Second-order bounds on the N4–C6 spin correlation in pyrazinium

Pyrazinium, C₄H₅N₂⁺, is the planar ring NH–CH–CH–N–CH–CH, numbered 1 to 6 in that order. The ring atoms lie on a circle in the yz plane, with z pointing from its centre to N1 and numbers increasing from +z towards +y, and outside bonds are radial. Its bonds, and their symmetric copies, are N1–C2 = 1.34, C2–C3 = 1.40, C3–N4 = 1.33, N–H = 1.01 and C–H = 1.09 Å. Ĥ is the Coulomb Hamiltonian of 6 π electrons (36 more are frozen) in 6 orbitals: π₁² π₂² π₃² of Hartree–Fock (RHF) in cc-pVDZ, and the 3 virtual π combinations closest to the STO-3G space. Its rounded integrals define a finite-basis problem, not the continuum one. Energies are in Eh, with totals counted from E(RHF) = −263.053 Eh. The Fock levels are π₁ −0.824 (48% on N1), π₂ −0.671 (42% on N4), π₃ −0.569 (27% each on C2 and C6), π₄ −0.073 (29% on N4), π₅ −0.003 (27% each on C3 and C5) and π₆ 0.200. Percentages are uncertified weights of orbitals on atoms and, below, of vectors in excitations i → a of the RHF determinant (only the largest are listed).

ψ is the lowest of 95 ¹A₁ states (in C₂v), and A is the N4–C6 spin correlation, the scalar product of the π spins on the two atoms, averaged over its C₂v images. Operators are projected on these states. Atomic orbitals are the valence STO-3G functions, projected on the active orbitals and Löwdin-orthogonalized. Enclose ⟨A⟩ in ψ with a width quadratic in the error of the trial states φ: the normalized Møller–Plesset wavefunctions through a given order. A sharp floor under the second level may be used. Bounds are rounded outwards. Widths are taken from the printed bounds; other table entries, intermediate steps and diagnostics use unrounded values.

As exceptions, shares of the width and ratios quoted in the text come from the printed numbers. The bound s on the sine of φ's angle to ψ is rounded up.

On the ¹A₁ states, verified factorizations give A₋ = −0.5 ≤ A ≤ A₊ = 0.25. The second ¹A₁ level (34% π₃ → π₅), rounded down, is β = 0.276. A verified Cholesky factorization of Ĥ − β plus a rank-one term proves that only ψ lies below it (this step needs the whole matrix, and is not timed below). Let E and a be the means in φ, r = (Ĥ − E)φ, σ = ‖r‖ and f = (A − a)φ. By Temple and Eckart, the sine of φ's angle to ψ is at most s = σ/√(σ² + (β − E)²).

For x ⊥ φ, subtracting [Ĥ, |x⟩⟨φ| − |φ⟩⟨x|] from A leaves ⟨A⟩ unchanged since ψ is an eigenstate (the hypervirial theorem). In φ, the mean becomes a′ = a − 2⟨r, x⟩ and the spread ρ = ‖f − Kx‖, where K is Ĥ − E projected off φ. Splitting ψ along and across φ then puts ⟨A⟩ between a′ ∓ 2sρ + s²(A∓ − a′ ∓ 2σ‖x‖), and solving Kx ≈ f removes the term linear in s.

Order 4 has E = −0.0723 and σ = 0.01873, so s = 0.01873/√(0.01873² + 0.3483²) ≈ 0.0537. It has a = 0.03248, ‖f‖ = 0.1707 and ⟨r, f⟩ = −0.00154. On f, K has mean 0.67336 and root mean square 0.70518, so the best multiple is x = (0.67336/0.70518²) f = 1.35 f, with ρ = 0.1707×√(1 − (0.67336/0.70518)²) ≈ 0.0507. With x minimizing ρ among m vectors f, Kf, …:
m | ms | ρ | ‖x‖ | a′ | 2sρ | lower | upper
0 | – | 0.171 | 0 | 0.03248 | 0.0183 | 0.012 | 0.052
1 | 0.5 | 0.0507 | 0.231 | 0.03666 | 0.00544 | 0.029 | 0.043
2 | 2 | 0.0209 | 0.270 | 0.03753 | 0.00224 | 0.0337 | 0.0405
4 | 3 | 0.00483 | 0.285 | 0.03811 | 0.000518 | 0.0360 | 0.0393
8 | 4 | 0.000222 | 0.287 | 0.03816 | 2.38×10⁻⁵ | 0.0365 | 0.0389
16 | 6 | 5.23×10⁻⁷ | 0.287 | 0.03815 | 5.61×10⁻⁸ | 0.0365 | 0.0388

At m = 8 the bounds are 0.03816 − 2.38×10⁻⁵ − 0.00288×(0.5382 + 0.011) and 0.03816 + 2.38×10⁻⁵ + 0.00288×(0.2118 + 0.011). The two terms in ρ are then 2.0% of the width, against 92% at m = 0. The last x is 24% π₂ π₃ → π₄ π₅, 17% π₁ π₂ → π₄² and 8.2% π₁ π₂ → π₄ π₆, and its largest contributions to a′ − a are 0.0016 (π₂ π₃ → π₄ π₅), 0.00058 (π₁ π₂ → π₄²) and 0.00032 (π₂² → π₄²).

Diagonalization gives 0.038197, from which these errors are counted. Each row uses the first m within 15% of its best width, and the last column divides its width by 0.0440, the distance from RHF's −0.0058 to the uncertified true 0.0382 (A₋ or A₊ marks a bound no better than that):
φ | dimension | σ | s | error of a | of the last a′ | width at m = 0 | m used | lower | upper | relative width
RHF | 1 | 0.241 | 0.658 | −0.044 | 0.00090 | 0.68 | 2 | −0.30 | 0.22 | 12
order 1 | 31 | 0.104 | 0.297 | −0.029 | −0.00086 | 0.27 | 4 | −0.019 | 0.065 | 1.9
order 2 | 89 | 0.0561 | 0.161 | −0.017 | −0.00035 | 0.14 | 8 | 0.023 | 0.045 | 0.50
order 3 | 95 | 0.0324 | 0.0929 | −0.010 | −0.00012 | 0.071 | 8 | 0.0332 | 0.0402 | 0.16
order 4 | 95 | 0.0187 | 0.0537 | −0.0057 | −4.2×10⁻⁵ | 0.040 | 8 | 0.0365 | 0.0389 | 0.055
order 6 | 95 | 0.00597 | 0.0172 | −0.0016 | −4.3×10⁻⁶ | 0.013 | 8 | 0.03802 | 0.03827 | 0.0057
order 8 | 95 | 0.00170 | 0.00489 | −0.00033 | −3.2×10⁻⁷ | 0.0035 | 16 | 0.038183 | 0.038202 | 0.00043

From order 1 to order 8, s falls 61-fold, the plain width 77-fold and the corrected one 4400-fold. The RHF value, −0.0057892, is first excluded by order 2, and order 8 proves that correlation in this space raises ⟨A⟩ by 0.043972 to 0.043992. ⟨A⟩ is positive, as order 2 is the first to prove; RHF has it wrong.